Ising model on the fcc lattice, with J₁, J₃, J₅ and h

The infinite fcc lattice consists of the integer points (x, y, z) with x + y + z even, with metric R² = x² + y² + z². Each site has a spin σ = ±1, and H = Σ J σᵢσⱼ − Σ h σᵢ, counting each pair once, with couplings labelled by symmetry class.

class | R² | example | pairs per site
1 | 2 | (0,0,0) to (1,1,0) | 6
3 | 6 | (0,0,0) to (2,1,1) | 12
5 | 10 | (0,0,0) to (3,1,0) | 12

Bound the ground-state energy per site, E₀, for (J₁, J₃, J₅, h) = (−5, 2, −1, 2), (4, 1, 1, 1), (12, 3, −3, 106) and (6, 2, −1, 81).

With spatial averages M = ⟨σ⟩ and C = ⟨σᵢσⱼ⟩, the energy per site is E = 6J₁C₁ + 12J₃C₃ + 12J₅C₅ − hM. An inequality that holds in every state of a small cluster can be averaged over all the cluster's symmetry images. That makes it a linear constraint on these moments in any configuration, periodic or not. Below, a, b, c, … are the values on a cluster's sites, in order, and brackets give the classes of their pairs. Each step adds a constraint that the last optimum violates, and minimizes E again. The steps were picked from a wider search, with the final certificate known.

For (−5, 2, −1, 2), E = −2M − 30C₁ + 24C₃ − 12C₅. Term by term, E ≥ −68 at the moments (M, C₁, C₃, C₅) = (1, 1, −1, 1).
On the pair a (0,0,0), b (2,1,1) [in class 3], L₁ = ⟨(1−a)(1−b)⟩ = 1 − 2M + C₃ ≥ 0. It was −2 at the last optimum; now linear programming gives E ≥ −66 at (0, 1, −1, 1).
On the triangle a (0,0,0), b (1,1,0), c (−1,0,1) [ab, ac in class 1; bc in 3], ⟨(b+c−a)²⟩ = 3 − 4C₁ + 2C₃ ≥ 1, as the sum is odd, so L₂ = 1 − 2C₁ + C₃ ≥ 0. It was −2; now E ≥ −36 at (0, 0, −1, 1).
On (0,0,0), (3,1,0), (1,0,1) [ac in 1; bc in 3; ab in 5], (b+c−a)² ≥ 1 gives L₃ = 1 − C₁ + C₃ − C₅ ≥ 0. It was −1; now E ≥ −24 at (0, 0, −1, 0).
On (1,2,−1), (0,0,0), (2,1,1) [all pairs in class 3], (a+b+c)² ≥ 1 gives L₄ = 1 + 3C₃ ≥ 0. It was −2; now E ≥ −68/3 at (1/3, 1/3, −1/3, 1/3).
On the centred triangle a (0,1,−1), b (−1,−1,0), c (0,0,0), d (1,0,1) [ac, bc, cd in 1; ab, ad, bd in 3], ⟨(a+b−c+d−1)²⟩ = 5 − 4M − 6C₁ + 6C₃ ≥ 1, so L₅ = 2 − 2M − 3C₁ + 3C₃ ≥ 0. It was −2/3; now E ≥ −22 at (0, 1/3, −1/3, 1/3).
The certificate is E + 22 = (15/2)L₂ + 12L₃ + (1/2)L₄ + L₅, in which no term is negative. From above, a search of periodic cells suggests σ = −1 only where z ≡ 0, 1 mod 4 (4-site cell). Per cell 8 of 24, 32 of 48 and 16 of 48 pairs are antiparallel, which matches the optimum, so E₀ = −22.
Relative to the ordering energy (a uniformly random configuration’s energy minus this one’s), 22, the gap went 209%, 200%, 64%, 9.1%, 3.0%, 0, and dropping one constraint reopens it to 45% (L₂), 36% (L₃), 4.5% (L₄) or 3.0% (L₅). For general couplings the multipliers are (24J₅ − 12J₁ − 3h)/4 on L₂, −12J₅ on L₃, (4J₁ + 16J₃ + 8J₅ − h)/4 on L₄ and h/2 on L₅. Varying h alone, the proof holds for 0 ≤ h ≤ 4. Above 4 the structure is beaten by σ = +1 everywhere, with moments (1, 1, 1, 1).

For (4, 1, 1, 1), E = −M + 24C₁ + 12C₃ + 12C₅. With L₁ to L₅, E ≥ −121/3 at (1/3, −1, −1/3, −1).
On (0,0,0), (3,1,0) [in class 5], L₆ = ⟨(1−a)(1−b)⟩ = 1 − 2M + C₅ ≥ 0. It was −2/3; now E ≥ −40 at (0, −1, −1/3, −1).
On (0,0,0), (1,1,0), (1,0,1) [all pairs in class 1], (a+b+c)² ≥ 1 gives L₇ = 1 + 3C₁ ≥ 0. It was −2; now E ≥ −24 at (0, −1/3, −1/3, −1).
On (0,0,0), (3,1,0), (1,2,1) [ac, bc in 3; ab in 5], (a+b+c)² ≥ 1 gives L₈ = 1 + 2C₃ + C₅ ≥ 0. It was −2/3; now E ≥ −20 at (0, −1/3, 0, −1).
On (0,0,0), (3,1,0), (0,1,1) [ac in 1; ab, bc in 5], (a+b+c)² ≥ 1 gives L₉ = 1 + C₁ + 2C₅ ≥ 0. It was −4/3; now E ≥ −49/3 at (1/3, −1/3, −1/3, −1/3).
On the regular tetrahedron a (0,0,0), b (1,1,0), c (1,0,1), d (0,1,1) [all pairs in class 1], ⟨(a+b+c+d−1)²⟩ = 5 − 8M + 12C₁ ≥ 1, so L₁₀ = 1 − 2M + 3C₁ ≥ 0. It was −2/3; now E ≥ −16 at (0, −1/3, −1/3, −1/3).
The certificate is E + 16 = 4L₄ + (11/2)L₇ + 6L₉ + (1/2)L₁₀. Take σ = −1 only where y ≡ 0 mod 2 (2-site cell, L1₀ order). Per cell 8 of 12, 16 of 24 and 16 of 24 pairs are antiparallel, which matches the optimum, so E₀ = −16.
Relative to the ordering energy, 16, the gap went 152%, 150%, 50%, 25%, 2.1%, 0, and dropping one constraint reopens it to 69% (L₇), 25% (L₉) or 2.1% (L₁₀). Dropping just L₄ costs nothing. As C₅ = −1/3 − (1/6)L₇ + (1/2)L₉, any configuration within ε of E₀ has −1/3 − (1/33)ε ≤ C₅ ≤ −1/3 + (1/12)ε.

For (12, 3, −3, 106), E = −106M + 72C₁ + 36C₃ − 36C₅. With L₁ to L₁₀, E ≥ −89 at (1/2, 0, 0, 1).
On the sites of L₉, (a−b+c)² ≥ 1 gives L₁₁ = 1 + C₁ − 2C₅ ≥ 0. It was −1; now E ≥ −214/3 at (1/3, −1/9, −1/3, 4/9).
On a (1,0,−1), b (0,1,−1), c (1,−1,0), d (2,0,0), e (−1,1,0), f (0,2,0), g (0,−1,1), k (−1,0,1), l (2,1,1), m (1,2,1), o (0,0,2), p (1,1,2), add these lines, whose means follow the arrows:
  −5(a + b + c + d + e + f + g + k + l + m + o + p) → −60M
  3(ab + cg + dl + ek + fm + op) + 2(ac + ad + be + bf + cd + ef + gk + go + ko + lm + lp + mp) → 42C₁
  ae + af + ag + al + bc + bd + bk + bm + ck + cl + co + dg + dm + dp + eg + em + eo + fk + fl + fp + gp + kp + lo + mo → 24C₃
  −(ao + ap + bo + bp + cf + cm + de + dk + el + fg + gm + kl) → −12C₅
Over 2¹² states the least sum is −30, so L₁₂ = 5 − 10M + 7C₁ + 4C₃ − 2C₅ ≥ 0. It was −4/3; now E ≥ −738/11 at (9/11, 3/11, 7/11, 7/11).
On (0,0,0), (1,1,0) [in class 1], L₁₃ = ⟨(1−a)(1−b)⟩ = 1 − 2M + C₁ ≥ 0. It was −4/11; now E ≥ −318/5 at (3/5, 1/5, 1/5, 3/5).
On a (1,0,−1), b (0,1,−1), c (2,1,−1), d (1,−1,0), e (1,1,0), f (0,2,0), g (2,2,0), k (0,−1,1), l (2,−1,1), m (1,0,1), o (1,2,1), p (0,0,2), r (2,0,2), s (1,1,2), add:
  −2(a + d + o + s) − 8(b + c + f + g + k + l + p + r) − 16(e + m) → −104M
  4em + 3(ab + ac + be + ce + dk + dl + ef + eg + fo + go + km + lm + mp + mr + ps + rs) + 2(ae + bf + cg + dm + eo + kp + lr + ms) → 68C₁
  2(af + ag + bg + bm + bo + cf + cm + co + dp + dr + ek + el + ep + er + fm + gm + kr + ks + lp + ls) − (ak + al + bd + cd + fs + gs + op + or) → 32C₃
  −3(ap + ar + bs + cs + df + dg + ko + lo) − 8(as + do) → −40C₅
  2(bc + fg + kl + pr) − 2(am + de + es + mo) → 0, in a further class 2, with R² = 4
Over 2¹⁴ states the least sum is −60, so L₁₄ = 15 − 26M + 17C₁ + 8C₃ − 10C₅ ≥ 0. It was −8/5; now E ≥ −178/3 at (1/3, −1/9, 0, 4/9).
The certificate is E + 178/3 = L₁₁ + (11/3)L₁₂ + (8/3)L₁₄. Take σ = −1 only where z ≡ 0 mod 3 (3-site cell). Per cell 8 of 18, 24 of 36 and 8 of 36 pairs are antiparallel, and the moments are (1/3, 1/9, −1/3, 5/9), so E₀ = −178/3.
Relative to the ordering energy, 178/3, the gap went 50%, 20%, 13%, 7.2%, 0, and dropping one constraint reopens it to 1.1% (L₁₁), 4.0% (L₁₂) or 7.2% (L₁₄). The simpler choice of σ = +1 everywhere has moments (1, 1, 1, 1), so the certificate's nonzero terms are L₁₂ = 4 and L₁₄ = 4, and it lies (11/3)·4 + (8/3)·4 = 76/3 above the lower bound.

For (6, 2, −1, 81), E = −81M + 36C₁ + 24C₃ − 12C₅. With L₁ to L₁₄, E ≥ −127/3 at (5/9, 1/9, 1/9, 1/3).
On the sites of L₁₄, add:
  −2(a + d + o + s) − 5(b + c + f + g + k + l + p + r) − 10(e + m) → −68M
  2(be + ce + ef + eg + em + km + lm + mp + mr) + ab + ac + ae + bf + cg + dk + dl + dm + eo + fo + go + kp + lr + ms + ps + rs → 34C₁
  af + ag + bg + bm + bo + cf + cm + co + dp + dr + ek + el + ep + er + fm + gm + kr + ks + lp + ls → 20C₃
  −(ap + ar + bs + cs + df + dg + ko + lo) − 2(as + do) → −12C₅
  bc + fg + kl + pr − (am + de + es + mo) → 0, in class 2
Over 2¹⁴ states the least sum is −34, so L₁₅ = 17 − 34M + 17C₁ + 10C₃ − 6C₅ ≥ 0. It was −8/9; now E ≥ −285/7 at (5/7, 3/7, 3/7, 5/7).
On a cluster of 12 sites, optimized weights (not listed), checked on all 2¹² states, give L₁₆ = 10 − 20M + 13C₁ + 3C₃ − 4C₅ ≥ 0. It was −2/7; now E ≥ −81/2 at (1/2, 0, 0, 0).
The certificate is E + 81/2 = (129/16)L₁ + (3/32)L₁₂ + (39/32)L₁₅ + (9/8)L₁₆. Take σ = −1 only at (0,0,0), with periods (2,0,0), (0,2,0), (0,0,2) (4-site cell, L1₂ order). Per cell 12 of 24, 24 of 48 and 24 of 48 pairs are antiparallel, which matches the optimum, so E₀ = −81/2.
Relative to the ordering energy, 81/2, the gap went 4.5%, 0.53%, 0, and dropping one constraint reopens it to 2.4% (L₁), 1.1% (L₁₅) or 0.53% (L₁₆). Dropping just L₁₂ costs nothing. The simpler choice of σ = −1 only where z ≡ 0 mod 3 (3-site cell) has moments (1/3, 1/9, −1/3, 5/9), so the certificate's nonzero terms are L₁₅ = 8/9 and L₁₆ = 14/9, and it lies (39/32)·(8/9) + (9/8)·(14/9) = 17/6 above the lower bound.

The searches whose results were kept took 5 s.